Exactly solvable pieces for the spin-1 Heisenberg model on the maple-leaf lattice with the short diagonals of its hexagons, J = (1, 2/3, 1/2, 1)

Spins 1 sit on the infinite maple-leaf lattice with the short diagonals of its hexagons. Its 2D cell has six sites (A1 to A6), and A2(0,1) is A2 shifted by (0,1) cells. Each cell's 21 bonds form four symmetry classes:
class 1, J₁ = 1: A1–A2(0,1), A1–A5(−1,0), A2–A5(−1,−1), A3–A4(0,1), A3–A6(1,1), A4–A6(1,0) (making triangles)
class 2, J₂ = 2/3: A1–A4(−1,0), A2–A3(0,−1), A5–A6(1,1) (making dimers)
class 3, J₃ = 1/2: A1–A3, A1–A6, A2–A4, A2–A6, A3–A5, A4–A5 (making hexagons)
class 4, J₄ = 1: A1–A2, A1–A5, A2–A5, A3–A4, A3–A6, A4–A6 (short diagonals, making triangles)
H = Σ J Sᵢ·Sⱼ counts each bond once, with ħ = 1. Bound the ground-state energy per site, e.

Decimal bounds are rounded outwards (lower ones down, upper ones up). Gaps and percentages come from the printed numbers.

Let cₖ be the mean of ⟨S·S⟩ over class k. The classes have 1, 1/2, 1 and 1 bonds per site, so e = c₁ + (1/3)c₂ + (1/2)c₃ + c₄. An operator inequality on a small piece, averaged over its symmetry copies, constrains c₁, c₂, c₃ and c₄ in any state. Minimizing e under such constraints gives a lower bound. A piece's sites are numbered as listed, and a sum of spins shares its letter with its quantum number.

Single bonds allow −2 ≤ c₁, c₂, c₃, c₄ ≤ 1, so e ≥ −17/3, with the optimum c = (−2, −2, −2, −2).

Stars.
(a) On the five-arm star {A1, A2, A5, A2(0,1), A4(−1,0), A5(−1,0)}, K = S₂+…+S₆ and T = S₁+K give S₁·K = (1/2)T(T+1) − (1/2)K(K+1) − 1, with minimum −6 at (K, T) = (5, 4) (next −5 at (4, 3), then −4 at (3, 2)). Its bonds 1–4, 1–6 (class 1), 1–5 (class 2) and 1–2, 1–3 (class 4) give 2c₁ + c₂ + 2c₄ ≥ −6, which the last optimum's −10 violates.
(b) On the six-arm star {A1, A2, A3, A5, A6, A2(0,1), A5(−1,0)}, K = S₂+…+S₇ and T = S₁+K give S₁·K = (1/2)T(T+1) − (1/2)K(K+1) − 1, with minimum −7 at (K, T) = (6, 5) (next −6 at (5, 4), then −5 at (4, 3)). Its bonds 1–6, 1–7 (class 1), 1–3, 1–5 (class 3) and 1–2, 1–4 (class 4) give 2c₁ + 2c₃ + 2c₄ ≥ −7, which the last optimum's −12 violates.
(c) On the seven-arm star {A1, A2, A3, A5, A6, A2(0,1), A4(−1,0), A5(−1,0)}, K = S₂+…+S₈ and T = S₁+K give S₁·K = (1/2)T(T+1) − (1/2)K(K+1) − 1, with minimum −8 at (K, T) = (7, 6) (next −7 at (6, 5), then −6 at (5, 4)). Its bonds 1–6, 1–8 (class 1), 1–7 (class 2), 1–3, 1–5 (class 3) and 1–2, 1–4 (class 4) give 2c₁ + c₂ + 2c₃ + 2c₄ ≥ −8, which the last optimum's −14 violates.
By (a), (b) and (c), e = (1/4)(2c₁ + c₂ + 2c₄) + (1/6)(2c₁ + 2c₃ + 2c₄) + (1/12)(2c₁ + c₂ + 2c₃ + 2c₄) ≥ −3/2 − 7/6 − 2/3 = −10/3, now at c = (−3/2, −1, −1, −1).

Simplices.
(d) On the triangle {A1, A2(0,1), A5(−1,0)}, T = S₁+S₂+S₃ gives S₁·S₂ + S₁·S₃ + S₂·S₃ = (1/2)T(T+1) − 3, with minimum −3 at T = 0 (next −2 at 1, then 0 at 2). Its three bonds of class 1 give 3c₁ ≥ −3, which the last optimum's −9/2 violates.
(e) The triangle {A1, A3, A2(0,1)} has the levels of (d). Its bonds 1–3 (class 1), 2–3 (class 2) and 1–2 (class 3) give c₁ + c₂ + c₃ ≥ −3, which the last optimum's −7/2 violates.
(f) The triangle {A1, A2, A6} has the levels of (d). Its bonds 1–3, 2–3 (class 3) and 1–2 (class 4) give 2c₃ + c₄ ≥ −3, which the last optimum's −3 just meets.
(g) The triangle {A1, A2, A5} has the levels of (d). Its three bonds of class 4 give 3c₄ ≥ −3, which the last optimum's −3 just meets.
By (d), (e), (f) and (g), e = (2/9)(3c₁) + (1/3)(c₁ + c₂ + c₃) + (1/12)(2c₃ + c₄) + (11/36)(3c₄) ≥ −2/3 − 1 − 1/4 − 11/12 = −17/6, now at c = (−1, −1, −1, −1).

Complete multipartite pieces gain nothing, as c = (−1, −1, −1, −1) still satisfies all 5 inequalities kept for these pieces, which aren't listed here.

Pieces with weighted inner bonds.
(h) On the 5-site piece {A1, A3, A5, A6, A2(0,1)}, K = S₁+S₂, L = S₃+S₄+S₅ and T = K+L give K·L + 2S₁·S₂ = (1/2)T(T+1) − (1/2)L(L+1) + (1/2)K(K+1) − 4, with minimum −6 at (K, L, T) = (1, 3, 2) and (2, 3, 1) (next −5 at (1, 2, 1)). Its bonds 1–5 (class 1), 2–5 (class 2), 1–2, 1–4, 2–3 (class 3) and 1–3, 2–4 (class 4), counted with their weights, give c₁ + c₂ + 4c₃ + 2c₄ ≥ −6, which the last optimum's −8 violates.
(i) On the square pyramid {A1, A2, A3, A5, A6}, K = S₂+S₃, L = S₄+S₅, M = K+L and T = S₁+M give 2S₁·M + K·L = T(T+1) − (1/2)M(M+1) − (1/2)L(L+1) − (1/2)K(K+1) − 2, with minimum −9 at (K, L, M, T) = (2, 2, 1, 0) and (2, 2, 2, 1) (next −8 at (2, 2, 3, 2)). Its bonds 1–3, 1–5, 2–5, 3–4 (class 3) and 1–2, 1–4, 2–4, 3–5 (class 4), counted with their weights, give 6c₃ + 6c₄ ≥ −9, which the last optimum's −12 violates.
(j) On the 6-site piece {A1, A2, A5, A5(−1,0), A2(0,1), A4(−1,0)}, K = S₂+S₃, L = S₅+S₆, M = S₄+L, N = K+M and T = S₁+N give 2S₁·N + S₄·L + S₂·S₃ = T(T+1) − N(N+1) + (1/2)M(M+1) − (1/2)L(L+1) + (1/2)K(K+1) − 5, with minimum −10 at (K, L, M, N, T) = (1, 2, 1, 2, 1), (1, 2, 2, 3, 2), (2, 2, 1, 3, 2) and (2, 2, 2, 4, 3) (next −9). Its bonds 1–4, 1–5, 4–5 (class 1), 1–6 (class 2), 4–6 (class 3) and 1–2, 1–3, 2–3 (class 4), counted with their weights, give 5c₁ + 2c₂ + c₃ + 5c₄ ≥ −10, which the last optimum's −13 violates.
(k) On the three-triangle windmill {A1, A2, A6, A3, A5, A2(0,1), A5(−1,0)}, K = S₂+S₃, L = S₄+S₅, M = S₆+S₇, N = K+L+M and T = S₁+N give 2S₁·N + S₆·S₇ + S₄·S₅ + S₂·S₃ = T(T+1) − N(N+1) + (1/2)M(M+1) + (1/2)L(L+1) + (1/2)K(K+1) − 8, with minimum −11 at (K, L, M, N, T) = (1, 1, 1, 3, 2), (1, 1, 2, 4, 3), (1, 2, 2, 5, 4) and (2, 2, 2, 6, 5) (next −10), up to swapping like groups of sites. Its bonds 1–6, 1–7, 6–7 (class 1), 1–3, 1–4, 2–3, 4–5 (class 3) and 1–2, 1–5 (class 4), counted with their weights, give 5c₁ + 6c₃ + 4c₄ ≥ −11, which the last optimum's −15 violates.
By (h), (i), (j) and (k), e = (1/46)(c₁ + c₂ + 4c₃ + 2c₄) + (5/1656)(6c₃ + 6c₄) + (43/276)(5c₁ + 2c₂ + c₃ + 5c₄) + (11/276)(5c₁ + 6c₃ + 4c₄) ≥ −3/23 − 5/184 − 215/138 − 121/276 = −1189/552, now at c = (−33/46, −20/23, −65/92, −73/92).

Trial states give upper bounds.
Point the spins in a plane, with A1 at 0°, A2 at 130°, A3 at 85°, A4 at 215°, A5 at 270°, A6 at 305°, and turn them by 110° and 105° per cell along the two axes. Then c₁ = (1/3)cos 75° + (1/3)cos 125° + (1/3)cos 160°, c₂ = (1/3)cos 105° + (1/3)cos 110° + (1/3)cos 150°, c₃ = (1/3)cos 55° + (1/3)cos 85° + (1/3)cos 175° and c₄ = (1/3)cos 90° + (1/3)cos 130° + (1/3)cos 140°, so e ≤ −1.1066.
Put A5 and A6 down and A1, A2, A3 and A4 up, reversing with each step along the second axis. Then 4 of 6, 2 of 3, 4 of 6 and 4 of 6 bonds are antiparallel, so c = (−1/3, −1/3, −1/3, −1/3) and e ≤ −17/18 < −0.9444.
On each antiparallel bond of class 1, 2 or 4, with i up and j down, now apply exp(−2iθ SˣᵢSʸⱼ), and write s = sin θ, u = cos θ. These gates commute, and a partner of spin S shortens a site's mean spin by u^(2S). Summing 2S over a site's partners gives m = 6 (A1, A2, A3, A4) and 8 (A5, A6). With g = uᵐ⁻¹, a gated bond's ⟨S·S⟩ is multiplied by gᵢgⱼ + s(gᵢ + gⱼ), and any other's by u^(2S) for each partner that its ends don't share:
  c₁ = −(1/3)u¹² − su⁵ − (1/3)su⁷
  c₂ = −(1/3)u¹⁰ + (1/3)u¹² − (1/3)u¹⁴ − (2/3)su⁵ − (2/3)su⁷
  c₃ = (1/3)u⁸ − (2/3)u¹⁴
  c₄ = (1/3)u⁸ − (2/3)u¹² − (2/3)su⁵ − (2/3)su⁷
At s = 0.19, c ≈ (−0.4963, −0.4946, −0.2276, −0.4739) and e ≤ −1.2488.
Or isolate the triangles {A1, A2, A5} and {A3, A4, A6}, repeated in every cell. Rotation-averaged ground states make all other bonds vanish. On {A1, A2, A5}, the levels are those of (d). So e ≤ (−2 × 3)/6 = −1.

Each row keeps the pieces above it, except in the last column. Gaps run from the exact fractions above to the −1.2488 of the gated state, relative to its magnitude.
pieces added | inequalities kept for these pieces (the strongest for each left side) | e ≥ | gap | e ≥ from these and single bonds
single bonds | 8 | −5.6667 | 354% | −5.6667
stars | 36 | −3.3334 | 167% | −3.3334
simplices | 4 | −2.8334 | 127% | −2.8334
complete multipartite pieces | 5 | −2.8334 | 127% | −4.6667
pieces with weighted inner bonds | 421 | −2.1540 | 72% | −2.1540
The last column also rests on:
  c₁ + c₂ + 2c₃ + 2c₄ ≥ −8, from equal weights on the complete bipartite graph of 2 + 3 sites {A1, A3, A5, A6, A2(0,1)}
  for complete multipartite pieces, e = (3/4)c₁ + (1/12)c₂ + (1/2)c₄ + (1/4)(c₁ + c₂ + 2c₃ + 2c₄) ≥ −3/2 − 1/6 − 1 − 2 = −14/3
Of the inequalities kept in all rows together, 454 aren't printed above, as no bound in the table needs them.

So −2.1540 ≤ e ≤ −1.2488. The gated state leaves slack 3.1509 in (h), 4.7910 in (i), 3.9322 in (j) and 5.2573 in (k). Multiplied by 1/46, 5/1656, 43/276 and 11/276, that is 7.6%, 1.6%, 67.7% and 23.1% of the gap of 0.9052. With e ≤ −1.2488, single bonds and the lettered inequalities force −1.000 ≤ c₁ ≤ 0.668; c₃ ≥ −1.439; −1.000 ≤ c₄ ≤ 0.658.